Pair binding on a six-site cluster with seven bonds in the repulsive Hubbard model, over a range of U

The six sites have one orbital each, and the seven bonds are 1–2–3–4–5, 1–6, 3–5 and 3–6. The Hamiltonian is H = −t Σ hᵢⱼ + U Σ nᵢ↑nᵢ↓, where hᵢⱼ = Σσ (c†ᵢσ cⱼσ + h.c.) hops along a bond. Here t = 1, so energies are in units of t.

E(N) is the lowest energy of this finite model with N electrons, and Δ = E(8) + E(6) − 2E(7) is negative when a pair binds. What is its sign throughout 2 ≤ U ≤ 4?

Lower bounds are rounded down, intervals where Δ's sign is proved are rounded inwards, and those that contain a change of sign outwards. Percentages come from the printed intervals.

The one-electron levels are −2.504, −1.264, 0, 0.577, 1 and 2.191, so seven free electrons leave an open shell, with one in the orbital at 0.577. Values on a grid prove nothing in between, but each E is a minimum of functions linear in U, and so is concave. It therefore lies above the chord through any two lower bounds, between their points, and below the straight line ⟨H(U)⟩ of any one trial state, whose slope is that state's number of doubly occupied sites. The lower bounds below come from verified Cholesky factorizations (the numbers of multiplets are 400 for N = 6, 300 for N = 7 and 225 for N = 8; 0.4 s in all), and the lines from the lowest state at each point, rounded upwards.

U | E(6) ≥ | line above E(6) | E(7) ≥ | line above E(7) | E(8) ≥ | line above E(8)
2 | −4.7376 | −6.4639 + 0.8632U | −3.1108 | −6.5662 + 1.7278U | −1.2326 | −5.7822 + 2.2749U
2.9 | −4.0433 | −6.0325 + 0.686U | −1.6332 | −6.1566 + 1.5599U | 0.7862 | −5.634 + 2.2139U
3 | −3.9756 | −5.9811 + 0.6686U | −1.4780 | −6.1066 + 1.5429U | 1.0073 | −5.6167 + 2.2081U
3.2 | −3.8453 | −5.8773 + 0.6351U | −1.1913 | −5.4052 + 1.3169U | 1.4478 | −5.5821 + 2.1969U
3.3 | −3.7826 | −5.8251 + 0.619U | −1.0600 | −5.3799 + 1.3092U | 1.6672 | −5.5647 + 2.1916U
4 | −3.3858 | −5.4581 + 0.5181U | −0.1612 | −5.2031 + 1.2606U | 3.1893 | −5.4447 + 2.1586U

The lines above E(7) from U = 2 and 2.9 meet at U ≈ 2.439547, at a height of −2.3512. The rival chord, under the mean of E(6) and E(8), is at −2.3226 there and clears both ends too, so Δ > 0 on that whole interval. Between U = 2.9 and 3, the chord under the mean of E(6) and E(8) minus the line −6.1566 + 1.5599U above E(7) goes from 0.00434 to −0.00725, which gives Δ > 0 from 2.9 up to 2.937. Between U = 3.2 and 3.3, the chord under E(7) minus the line −5.7297 + 1.416U above the mean of E(6) and E(8) goes from 0.0072 to −0.0031, which gives Δ < 0 from 3.2 up to 3.269. The points were chosen one at a time, each near the middle of a long stretch that was still open. Using every interval's chords and the lines from its two ends, they decide this much:

point added | proved | share of the range left open
2 and 4 | Δ > 0 on (2, 2.44) and (3.66, 4) | 61%
3 | Δ > 0 on (2, 2.85) and (3.51, 4); Δ < 0 on (2.97, 3.04) | 30%
3.2 | Δ > 0 on (2, 2.85) and (3.33, 4); Δ < 0 on (2.97, 3.25) | 10%
2.9 | Δ > 0 on (2, 2.93) and (3.33, 4); Δ < 0 on (2.95, 3.25) | 5.0%
3.3 | Δ > 0 on (2, 2.937) and (3.282, 4); Δ < 0 on (2.948, 3.271) | 1.1%

Δ changes sign somewhere in 2.937 ≤ U ≤ 2.948. Δ changes sign somewhere in 3.271 ≤ U ≤ 3.282. Repulsion alone thus binds a pair here: at U = 3.2, two copies of the cluster gain at least 0.0144 (in units of t) by holding 6 and 8 electrons instead of 7 each.